The spin of seven strongly repelling electrons on an eight-dot piece of the triangular lattice

The dots, with one orbital each, lie on a triangular grid:

 1   2   3
   4   5   6
 7   8

The 13 nearest-neighbour bonds are 1–2–3, 4–5–6, 7–8, 1–4, 2–4, 2–5, 3–5, 3–6, 4–7, 4–8 and 5–8. The Hamiltonian is H = −t Σ hᵢⱼ + U Σ nᵢ↑nᵢ↓, where hᵢⱼ = Σσ (c†ᵢσ cⱼσ + h.c.) hops along a bond. Here t = 1, so energies are in units of t.

This finite Hubbard model holds seven electrons, and E(S) is its lowest energy with total spin S. Which spin does the ground state have at large U, and from which U on can that be proved?

Each U that suffices for the proof is rounded up, as are bounds marked ≤. Ratios come from the printed numbers.

The one-electron levels are −3.6079, −1.6180, −0.9599, 0.5052, 0.6180, 1.2895, 1.7731 and 2. The fully polarized state fills the lowest seven, for an energy of −2.0000 at any U. There is one hole, and the product of the matrix elements −t is negative around the loop through dots 1, 2 and 4, so Nagaoka's sign condition fails. Let T be the hopping, P project on states with no doubly occupied dot, and Q = 1 − P. At U = ∞ only PTP is left.

S | multiplets in P | in Q | lowest of T | lowest of PTP
1/2 | 112 | 2240 | −11.8664 | −3.0276
3/2 | 112 | 1232 | −10.2885 | −2.9616
5/2 | 48 | 168 | −7.3810 | −2.7685
7/2 | 8 | 0 | −2.0000 | −2.0000

The doublet wins at U = ∞, and since that state feels no repulsion, its energy E* ≈ −3.0276 is an upper bound at every U. For another spin, let γ be the height of PTP above E*, and κ the depth of T below E*, so that Q(H − E*)Q ≥ U − κ. With B = QTP, the Schur complement shows that this spin lies above E* once U > κ + ‖B(PTP − E*)⁻¹B†‖, and more crudely once U > κ + ‖B‖²/γ. For S = 3/2 the crude value is about 7.2609 + 23.73/0.0660. Keeping all of QHQ gives the exact U at which the spin passes E*. Each value is rounded up and verified (1.6 s in all), and covers every larger U. S = 7/2 has no states in Q, and stays above E*.

S | κ | γ | ‖B‖² | U that suffices: crude | with the resolvent | with all of QHQ
3/2 | 7.2609 | 0.0660 | 23.73 | 367 | 351 | 343
5/2 | 4.3534 | 0.2591 | 16.35 | 67.5 | 65.9 | 60.3

So the ground state is a doublet for every U ≥ 343. The crude test asks for 1.07 times that, and the resolvent for 1.02 times. The doublet's own energy is lower at finite U, and an upper bound found at one U holds for all smaller U. Using it in place of E* extends the proof a step at a time.

from U | E(1/2) ≤ | first other spin to reach it | proved down to U
343 | −3.1034 | 3/2 | 160
160 | −3.1898 | 3/2 | 98.7
98.7 | −3.2900 | 3/2 | 68.3
68.3 | −3.4057 | 3/2 | 50.3
50.3 | −3.5389 | 3/2 | 38.5
38.5 | −3.6922 | 3/2 | 30.2
30.2 | −3.8692 | 3/2 | 24.1
24.1 | −4.0730 | 3/2 | 19.4

Together these prove S = 1/2 for all U ≥ 19.4, where we stop. Uncertified values of E(S) − E*, for the spins that depend on U, are:

U | S = 1/2 | S = 3/2 | S = 5/2
10 | −2.333 | −1.940 | −1.119
20 | −1.248 | −1.013 | −0.489
50 | −0.514 | −0.380 | −0.052
100 | −0.259 | −0.159 | 0.102
200 | −0.130 | −0.047 | 0.180
500 | −0.052 | 0.021 | 0.227
1000 | −0.026 | 0.043 | 0.243

Other electron numbers N < 8 go the same way.

N | E* | other S | κ | γ | ‖B‖² | U with the resolvent | with all of QHQ
2 | −5.9816 (S = 0) | 1 | −0.7557 | 0.7557 | 0.00 | 0 | 0
3 | −6.8393 (S = 1/2) | 3/2 | −0.6535 | 0.6535 | 0.00 | 0 | 0
4 | −6.9480 (S = 1) | 0 | 3.5038 | 0.0693 | 23.97 | 239 | 232
4 | the same | 2 | −1.2674 | 1.2674 | 0.00 | 0 | 0
5 | −6.4739 (S = 1/2) | 3/2 | 2.8146 | 0.4801 | 17.63 | 34.5 | 28.6
5 | the same | 5/2 | −1.4113 | 1.4113 | 0.00 | 0 | 0
6 | −5.2245 (S = 0) | 1 | 5.6820 | 0.1817 | 24.50 | 130 | 123
6 | the same | 2 | 3.4460 | 0.5023 | 17.43 | 36.3 | 30.6
6 | the same | 3 | −1.4514 | 1.4514 | 0.00 | 0 | 0